14 strictly correlated electrons in a harmonic dot

In the continuous plane, 14 electrons have the angle-averaged density ρ of oscillator orbitals of unit length. By radial nodes and angular momentum, the occupations are 2 in (0, 0), 4 in (0, 1), 4 in (0, 2), 2 in (1, 0) and 2 in (0, 3). Pairs at distance d repel with w = 1/d. V is the least mean repulsion of any plan, a joint distribution of the 14 positions with density ρ.

Bounds on V are rounded outwards (lower ones down, upper ones up), and percentages come from the printed numbers unless stated otherwise.

A first bound uses only ∫r²ρ = 2·1 + 4·2 + 4·3 + 2·3 + 2·4 = 36. As Σ_{i<j} d² = 14Σ|r_i|² − |Σr_i|², the mean d² of the 91 pairs is at most (2/13)·36 ≈ 5.54, and since w is falling and convex in d², V is at least 91 times w at that d²: V ≥ 38.6.

Upper bounds. The mean number N(r) within r is 1, 2, … at r = 0.529, 0.775, 0.965, 1.12, 1.25, 1.38, 1.49, 1.60, 1.72, 1.84, 1.98, 2.14, 2.38. Cut ρ into 2800 thin annuli of equal weight, deal them into 200 equally likely configurations, optimize each one's angles and rotate it at random. Placing electrons at N(r) = t, 1 + t, 2 + t, … for 0 < t < 1 gives V ≤ 50.318, the zigzag t, 2 − t, 2 + t, 4 − t, 4 + t, … gives 50.239, and annealing the deal gives 50.199 (13 s).

Lower bounds. Suppose w ≥ g = u(r) + u(r′) + Σ_{l≤L} K_l(r, r′) cos lθ at all radii and mutual angles θ, where each kernel K_l is positive semidefinite. Summed over all pairs and self-pairs, its term is a sum of squared multipole moments, which average at least those of ρ (zero for l > 0). So V ≥ 13∫ρu + ½∬ρρK₀ − ½Σ∫ρK_l(r, r). A semidefinite program finds g in 20 radial splines, and interval arithmetic checks it everywhere, lowering it slightly where needed. Gaps to the best plan are relative to its repulsion:
L | unknowns | V ≥ | gap | time | g at r = r′ = 1.5
0 | 210 | 33.919 | 32% | 5 s | 0.333
1 | 420 | 43.635 | 13% | 9 s | 0.470 + 0.206 cos θ
2 | 630 | 47.397 | 5.6% | 7 s | 0.551 + 0.324 cos θ + 0.106 cos 2θ
3 | 840 | 49.037 | 2.3% | 6 s | 0.605 + 0.403 cos θ + 0.168 cos 2θ + 0.058 cos 3θ
4 | 1050 | 49.754 | 0.89% | 8 s | 0.645 + 0.468 cos θ + 0.222 cos 2θ + 0.100 cos 3θ + 0.034 cos 4θ
6 | 1470 | 50.141 | 0.12% | 11 s | 0.686 + 0.534 cos θ + 0.278 cos 2θ + 0.145 cos 3θ + 0.071 cos 4θ + 0.029 cos 5θ + 0.008 cos 6θ
8 | 1890 | 50.158 | 0.082% | 19 s | 0.694 + 0.547 cos θ + 0.288 cos 2θ + 0.154 cos 3θ + 0.078 cos 4θ + 0.035 cos 5θ + 0.013 cos 6θ + 0.003 cos 7θ
12 | 2730 | 50.159 | 0.080% | 40 s | 0.693 + 0.546 cos θ + 0.287 cos 2θ + 0.153 cos 3θ + 0.078 cos 4θ + 0.035 cos 5θ + 0.013 cos 6θ + 0.003 cos 7θ
Terms of g under 0.0005 in size are left out.

So 50.159 ≤ V ≤ 50.199. What follows is uncertified. In the best plan, multipole fluctuations account for 2% of the unrounded gap (l = 0), 4% (l = 1), 7% (l = 2), 6% (l = 3), 4% (l = 4) and 5% (l = 5). The rest is any other l, w − g on the plan's pairs, and discretization.

The bound's derivative approximates the Kantorovich potential v = δV/δρ; a trap −v would balance the repulsion. The last three columns are averages over the best plan, for an electron at r and for the count within r:
r | N(r) | ρ | v − v(2.8) | r² × outward force | distance to nearest neighbour | count's variance
0.23 | 0.21 | 1.2 | 5.31 | 0.02 | 1.0 | 0.2
0.4 | 0.60 | 1.1 | 5.20 | 0.13 | 1.0 | 0.2
0.78 | 2.02 | 0.96 | 4.75 | 0.90 | 1.0 | 0.6
1 | 3.21 | 0.98 | 4.39 | 1.89 | 1.0 | 0.2
1.2 | 4.58 | 1.0 | 3.97 | 3.38 | 1.0 | 0.4
1.4 | 6.21 | 0.98 | 3.47 | 5.33 | 1.0 | 0.3
1.6 | 7.97 | 0.88 | 2.91 | 7.46 | 1.0 | 0.5
1.7 | 8.85 | 0.80 | 2.61 | 8.46 | 1.0 | 0.9
1.9 | 10.46 | 0.62 | 2.04 | 10.11 | 1.1 | 0.8
2.1 | 11.76 | 0.43 | 1.50 | 11.31 | 1.2 | 0.2
2.5 | 13.32 | 0.15 | 0.562 | 12.83 | 1.4 | 0.3
2.8 | 13.78 | 0.051 | 0 | 13.28 | 1.6 | 0.2

How closely the rounded series for g follow w at r = r′ = 1.5 (rounded and not yet lowered, they can slightly exceed it):
θ | w | L = 1 | L = 2 | L = 4 | L = 12
15° | 2.554 | 0.669 | 0.956 | 1.377 | 1.624
30° | 1.288 | 0.648 | 0.885 | 1.144 | 1.224
45° | 0.871 | 0.616 | 0.780 | 0.871 | 0.870
60° | 0.667 | 0.573 | 0.660 | 0.651 | 0.663
75° | 0.548 | 0.523 | 0.543 | 0.520 | 0.547
90° | 0.471 | 0.470 | 0.445 | 0.457 | 0.471
105° | 0.420 | 0.417 | 0.375 | 0.419 | 0.419
120° | 0.385 | 0.367 | 0.336 | 0.383 | 0.385
150° | 0.345 | 0.292 | 0.323 | 0.334 | 0.345
180° | 0.333 | 0.264 | 0.333 | 0.333 | 0.334

Each program's dual is a relaxed pair distribution. In any plan 14 + 2⟨Σ_{i<j} cos lθ⟩ is a mean square, but these distributions need to keep it nonnegative only for l ≤ L:
l | L = 1 | L = 2 | L = 4 | L = 12 | plan
1 | 0.3 | 0.1 | 0.3 | 0.3 | 0.4
2 | −162 | 1.6 | 0.4 | 0.9 | 0.7
3 | 52 | −152 | 1.7 | 0.5 | 0.8
4 | 177 | 61 | 8 | 5 | 6
5 | −44 | 31 | −102 | 8 | 6
6 | −129 | 152 | 81 | 4 | 4